Onsager's bound for 180 line charges in a quartic trap

180 classical line charges (or point vortices) move in a plane, each of charge q = 1. A pair at distance r has the energy −qq′ ln r, and the trap gives each particle ρ⁴/4 − ρ²/2, where ρ is its distance from the centre. Enclose the lowest energy E₀.

Bounds are rounded outwards (lower ones down, upper ones up). Gaps come from the printed bounds.

Onsager's idea is to smear each charge over a disc of radius a. By Newton's theorem that can only lower the repulsions, and it adds the self-energy q²(1/8 − ½ ln a). The result is a charged fluid, whose energy is convex in its density, so it can't lie below the fluid's equilibrium.

Averaging over the disc takes ρ² to ρ² + (1/2)a² and ρ⁴ to ρ⁴ + 2a²ρ² + (1/3)a⁴. With a = 0.24 (the best in a scan by steps of 0.01), a disc in the well W = ρ⁴/4 − 1.0576ρ²/2 thus has the true trap energy minus 0.014953. In equilibrium Gauss's law puts the charge y = ρW′ = ρ⁴ − 1.0576ρ² within ρ, so the fluid runs from ρ = 1.0284 to R = 3.73572, where y = 180. Its energy ∫ (−y ln ρ + W) dy is the rise of 0.1875ρ⁸ − 0.616933ρ⁶ + 0.419444ρ⁴ between them, less 16200 ln R, which is −15833.642 with the unrounded edges and coefficients. Correcting 180 trap energies, and removing 180 self-energies of 0.83856, gives E₀ ≥ −15981.90. These other radii do worse:
a | coefficient of ρ²/2 | inner edge | outer edge | self-energy | lower bound
0.04 | −1.0016 | 1.001 | 3.732 | 1.7344 | −16098.0
0.14 | −1.0196 | 1.01 | 3.733 | 1.1081 | −15999.8
0.34 | −1.1156 | 1.056 | 3.74 | 0.6644 | −15997.3
0.44 | −1.1936 | 1.093 | 3.745 | 0.5355 | −16036.9
0.64 | −1.4096 | 1.187 | 3.76 | 0.3481 | −16176.7

The best of 79 numerical descents gives −15981.90 ≤ E₀ ≤ −15977.35. Its particles lie at these ρ:
fluid | crystal | 2a | median distance to the nearest particle
1.03–3.74 | 180 at 1.71–3.58 | 0.48 | 0.38

Overlapping discs account for 16.8% of the gap (uncertified, from unrounded values): 228 pairs within 0.48, the closest at 0.35. The rest is the smeared crystal's energy above the fluid's. Relative to Σq² = 180, the gap is 2.5%.